Bazley's projection for a perturbed Coulomb problem in three dimensions

(a) A particle in three dimensions has H = −∇² + V with V = V₀ + P, V₀ = −2/r and P = 1/(2(r + 4)) (ħ²/2m = 1). E₀ is its lowest energy. Bound E₀ from below using only matrix elements of 1/P.
(b) As in (a), with P = 4/(r + 4).
(c) As in (a), with P = 6/(r + 4).

Bounds are rounded outwards (lower ones down, upper ones up). Gaps and percentages come from the rounded numbers as printed.

(a) The ground state has no node, so work among radial states. Here ∇²ψ = ψ″ + 2ψ′/r, with weight r².

With V₀ alone the levels are eₙ = −1/(n + 1)², so E₀ ≥ −1. As P > 0, Cauchy–Schwarz gives P ≥ Σ|φᵢ⟩(M⁻¹)ᵢⱼ⟨φⱼ| over the first few eigenfunctions, with Mᵢⱼ = (φᵢ, φⱼ/P). This leaves all other levels unmoved. Here 1/P = 2r + 8. In units of ‖φ₀‖², the weighted integral of rⁿe^(−kr) is 4(n + 2)!/k^(n + 3).

Start with φ₀ = e^(−r):
  M₀₀ = ∫(8 + 2r)e^(−2r) = 8 + 3 = 11
The lowest level moves to −1 + 1/11 = −10/11, which is under e₁ = −1/4 and so bounds E₀.

Add φ₁ = (1 − r/2)e^(−r/2), of energy −1/4 and squared norm 8:
  M₀₁ = ∫(8 − 2r − r²)e^(−3r/2) = 512/27 − 256/27 − 1024/81 = −256/81
  M₁₁ = ∫(8 − 6r + r³/2)e^(−r) = 64 − 144 + 240 = 160
On this span the operator is diag(e) + M⁻¹diag(‖φ‖²) = [[−326002/358807, 5184/358807], [648/358807, −71659/358807]]. Its characteristic equation 358807E² + 397661E + 65098 = 0 has no root below −0.9087, which is under e₂ = −1/9 and so bounds E₀.

Upper bound. Take ψ = (4 + r)φ with φ = e^(−7r/6), where the prefactor cancels the denominator of P. Averaging over the normalized φ², ⟨rⁿ⁺¹⟩/⟨rⁿ⟩ = 3(n + 3)/7, so ⟨1/r⟩ = 7/6, ⟨r⟩ = 9/7 and ⟨r²⟩ = 108/49. Then
  norm = ⟨r² + 8r + 16⟩ = 108/49 + 72/7 + 16 = 1396/49
  kinetic = ⟨49r²/36 + 77r/9 + 121/9⟩ = 3 + 11 + 121/9 = 247/9
  potential = ⟨−3r/2 − 14 − 32/r⟩ = −27/14 − 14 − 112/3 = −2237/42
and E₀ ≤ (247/9 − 2237/42)/(1396/49) < −0.90620.

So −0.90870 ≤ E₀ ≤ −0.90620, a gap of 2.7% of the shift that P causes (0.0928). Numerically (uncertified) E₀ ≈ −0.907203. On the same scale the lower bounds −1.00000, −0.90910 and −0.90870 miss it by 100%, 2.0% and 1.6%, and the upper by 1.1%.

(b) With V₀ alone the levels are eₙ = −1/(n + 1)², so E₀ ≥ −1. Here 1/P = r/4 + 1.

Start with φ₀ = e^(−r):
  M₀₀ = ∫(1 + r/4)e^(−2r) = 1 + 3/8 = 11/8
The lowest level moves to −1 + 8/11 = −3/11, which is under e₁ = −1/4 and so bounds E₀.

Add φ₁ = (1 − r/2)e^(−r/2), of energy −1/4 and squared norm 8:
  M₀₁ = ∫(1 − r/4 − r²/8)e^(−3r/2) = 64/27 − 32/27 − 128/81 = −32/81
  M₁₁ = ∫(1 − 3r/4 + r³/16)e^(−r) = 8 − 18 + 30 = 20
On this span the operator is diag(e) + M⁻¹diag(‖φ‖²) = [[−96367/358807, 41472/358807], [5184/358807, 218561/1435228]]. Its characteristic equation 1435228E² + 166907E − 61097 = 0 has no root below −0.2726, which is under e₂ = −1/9 and so bounds E₀.

Upper bound. Take ψ = (4 + r)φ with φ = e^(−9r/8), where the prefactor cancels the denominator of P. Averaging over the normalized φ², ⟨rⁿ⁺¹⟩/⟨rⁿ⟩ = 4(n + 3)/9, so ⟨1/r⟩ = 9/8, ⟨r⟩ = 4/3 and ⟨r²⟩ = 64/27. Then
  norm = ⟨r² + 8r + 16⟩ = 64/27 + 32/3 + 16 = 784/27
  kinetic = ⟨81r²/64 + 63r/8 + 49/4⟩ = 3 + 21/2 + 49/4 = 103/4
  potential = ⟨2r − 32/r⟩ = 8/3 − 36 = −100/3
and E₀ ≤ (103/4 − 100/3)/(784/27) = −117/448 < −0.2611.

So −0.2726 ≤ E₀ ≤ −0.2611, a gap of 1.6% of the shift that P causes (0.732). Numerically (uncertified) E₀ ≈ −0.26782. On the same scale the lower bounds −1.0000, −0.2728 and −0.2726 miss it by 100%, 0.68% and 0.65%, and the upper by 0.92%.

(c) With V₀ alone the levels are eₙ = −1/(n + 1)², so E₀ ≥ −1. Here 1/P = r/6 + 2/3.

Start with φ₀ = e^(−r):
  M₀₀ = ∫(2/3 + r/6)e^(−2r) = 2/3 + 1/4 = 11/12
The lowest level moves to −1 + 12/11 = 1/11, but e₁ = −1/4 stays put and caps the bound.

Add φ₁ = (1 − r/2)e^(−r/2), of energy −1/4 and squared norm 8:
  M₀₁ = ∫(2/3 − r/6 − r²/12)e^(−3r/2) = 128/81 − 64/81 − 256/243 = −64/243
  M₁₁ = ∫(2/3 − r/2 + r³/24)e^(−r) = 16/3 − 12 + 20 = 40/3
On this span the operator is diag(e) + M⁻¹diag(‖φ‖²) = [[34853/358807, 62208/358807], [7776/358807, 507245/1435228]]. Its characteristic equation 1435228E² − 646657E + 43879 = 0 has no root below 0.083, but e₂ = −1/9 stays put and caps the bound.

Upper bound. Take ψ = (4 + r)φ with φ = e^(−r), where the prefactor cancels the denominator of P. Averaging over the normalized φ², ⟨rⁿ⁺¹⟩/⟨rⁿ⟩ = (n + 3)/2, so ⟨1/r⟩ = 1, ⟨r⟩ = 3/2 and ⟨r²⟩ = 3. Then
  norm = ⟨r² + 8r + 16⟩ = 3 + 12 + 16 = 31
  kinetic = ⟨r² + 6r + 9⟩ = 3 + 9 + 9 = 21
  potential = ⟨4r + 8 − 32/r⟩ = 6 + 8 − 32 = −18
and E₀ ≤ (21 − 18)/31 = 3/31 < 0.097.

So −0.112 ≤ E₀ ≤ 0.097, a gap of 21% of the shift that P causes (1.00). Numerically (uncertified) no state is bound, so E₀ = 0, the edge of the continuum. On the same scale the lower bounds −1.000, −0.250 and −0.112 miss it by 100%, 25% and 11%, and the upper by 9.7%.